Lower bounds from smaller clusters, for a biexciton with hole masses 5 and 1 and electron masses 2 and 1 in a plane

Four point charges move in a continuous plane, with H = Σ pᵢ²/2mᵢ + Σᵢ<ⱼ qᵢqⱼ/rᵢⱼ and ħ = 1. Particles 1 to 4 have charges +1, −1, +1, −1 and masses 5, 2, 1, 1. E is the bottom of the spectrum, at zero total momentum. Labels such as 12 name groups of particles. Bound E by splitting H.

Bounds are rounded outwards (lower ones down, upper ones up). Gaps, and percentages of them, come from the printed numbers.

If H is split into pieces, E is at least the sum of their ground energies. An attraction −g/r with kinetic energy νk²/2, where the momentum k is conjugate to the separation, has the ground energy −2g²/ν. An isolated pair has ν = 1/mᵢ + 1/mⱼ:
attracting pairs | g | ν | energy alone
12 | 1 | 0.7 | −20/7
14 | 1 | 1.2 | −5/3
23 | 1 | 1.5 | −4/3
34 | 1 | 2 | −1

Drop the repulsions (13, 24) and divide each particle's kinetic energy equally among its attractions. Rounded down, the pairs get ν₁₂ = 0.35; ν₁₄ = 0.6; ν₂₃ = 0.75; ν₃₄ = 1, so E ≥ −2[1/0.35 + 1/0.6 + 1/0.75 + 1/1] ≥ −13.715. Better, particle 1 gives 0.87 to 12 and 0.13 to 14; 2 gives all to 12; 3 gives 0.67 to 23 and 0.33 to 34; 4 gives 0.65 to 14 and 0.35 to 34. Then ν₁₂ = 0.674; ν₁₄ = 0.676; ν₂₃ = 0.67; ν₃₄ = 0.68, and E ≥ −2[1/0.674 + 1/0.676 + 1/0.67 + 1/0.68] ≥ −11.853.

At zero total momentum p₁ can be eliminated, and any combination Σcₙpₙ with cⱼ − cᵢ = 1 (and c₁ = 0) is conjugate to the separation of i and j. A semidefinite program picks
k₁₂ = p₂ + 0.462p₃ + 0.248p₄, ν₁₂ = 0.634
k₁₄ = 0.12p₂ + 0.311p₃ + p₄, ν₁₄ = 0.912
k₂₃ = −0.214p₂ + 0.786p₃ + 0.157p₄, ν₂₃ = 1.006
k₃₄ = −0.066p₂ − 0.558p₃ + 0.442p₄, ν₃₄ = 1.138
To three decimals, Σνk² is 0.698p₂² + 1.199p₃² + 1.198p₄² + 0.399p₂·p₃ + 0.399p₂·p₄ + 0.399p₃·p₄, and twice the kinetic energy is 0.7p₂² + 1.2p₃² + 1.2p₄² + 0.4p₂·p₃ + 0.4p₂·p₄ + 0.4p₃·p₄. Unrounded, the latter minus the former is positive semidefinite. So E ≥ −2[1/0.634 + 1/0.912 + 1/1.006 + 1/1.138] ≥ −9.094.

A triple can also keep part of a repulsion. Each takes a positive part of the kinetic form, which fixes its three ν (rounded here, with their shares of the isolated values; the rest of each is spent in triples that lack that pair). Its energy is at least inf (hφ)/φ for its Hamiltonian h and any φ > 0 (Barta). Here log φ is a polynomial of 255 terms in compactified distances, and Bernstein expansions verify the infimum. With optimized shares:
124: potential −0.55/r₁₂ − 0.78/r₁₄ + 0.8/r₂₄, with ν₁₂ = 0.3699 (53%), ν₁₄ = 0.7129 (59%), ν₂₄ = 0.4566 (30%). Its pair 14 alone would have −1.707, and the triple is above −1.7357.
123: potential −0.45/r₁₂ − 0.81/r₂₃ + 0.74/r₁₃, with ν₁₂ = 0.3234 (46%), ν₂₃ = 0.9216 (61%), ν₁₃ = 0.3035 (25%). Its pair 23 alone would have −1.424, and the triple is above −1.4484.
234: potential −0.19/r₂₃ − 0.42/r₃₄ + 0.2/r₂₄, with ν₂₃ = 0.3572 (24%), ν₃₄ = 0.7317 (37%), ν₂₄ = 0.1009 (6.7%). Its pair 34 alone would have −0.4822, and the triple is above −0.5355.
134: potential −0.22/r₁₄ − 0.58/r₃₄ + 0.26/r₁₃, with ν₁₄ = 0.3724 (31%), ν₃₄ = 0.9873 (49%), ν₁₃ = 0.1875 (16%). Its pair 34 alone would have −0.6815, and the triple is above −0.7229.
So E ≥ −1.7357 − 1.4484 − 0.5355 − 0.7229 ≥ −4.443.

From above, 200 correlated Gaussians give E ≤ −3.931, in ball arithmetic. Relative to that energy:
pieces | E ≥ | gap | seconds
pairs, equal shares | −13.715 | 249% | –
pairs, tuned shares | −11.853 | 202% | –
pairs, mixed momenta | −9.094 | 131% | 0.04
triples | −4.443 | 13% | 290
Thus −4.443 ≤ E ≤ −3.931, from the row for triples. Triples close 90% of the gap that pairs leave.

The rest is uncertified. The triples' own trial energies add up to −4.361, so up to about 16% of their gap comes from bounding them, and the rest from the splitting. With the repulsions dropped, the best triples would give about −8.75. In the Gaussian state the repulsion is 1.09 (13) and 1.13 (24), or 43% of the pairs' gap of 5.163. Each triple's mean in that state exceeds its bound. The last column is the loss, relative to |E|, of the best splitting without that triple and its copies.
triple | mean | excess, over all copies | loss without it
124 | −1.5797 | 0.1560 | 20%
123 | −1.2905 | 0.1579 | 20%
234 | −0.4403 | 0.0952 | 4.9%
134 | −0.6207 | 0.1022 | 5.0%

The relaxations' optimal ⟨1/r⟩, beside the Gaussian state's:
pairs | coupling | pairs' optimum | triples' optimum | Gaussians
12 | −1 | 6.31 | 4.6 | 5.30
13 | +1 | dropped | 1.2 | 1.09
14 | −1 | 4.39 | 2.3 | 1.50
23 | −1 | 3.98 | 2.0 | 1.33
24 | +1 | dropped | 1.1 | 1.13
34 | −1 | 3.51 | 2.1 | 1.95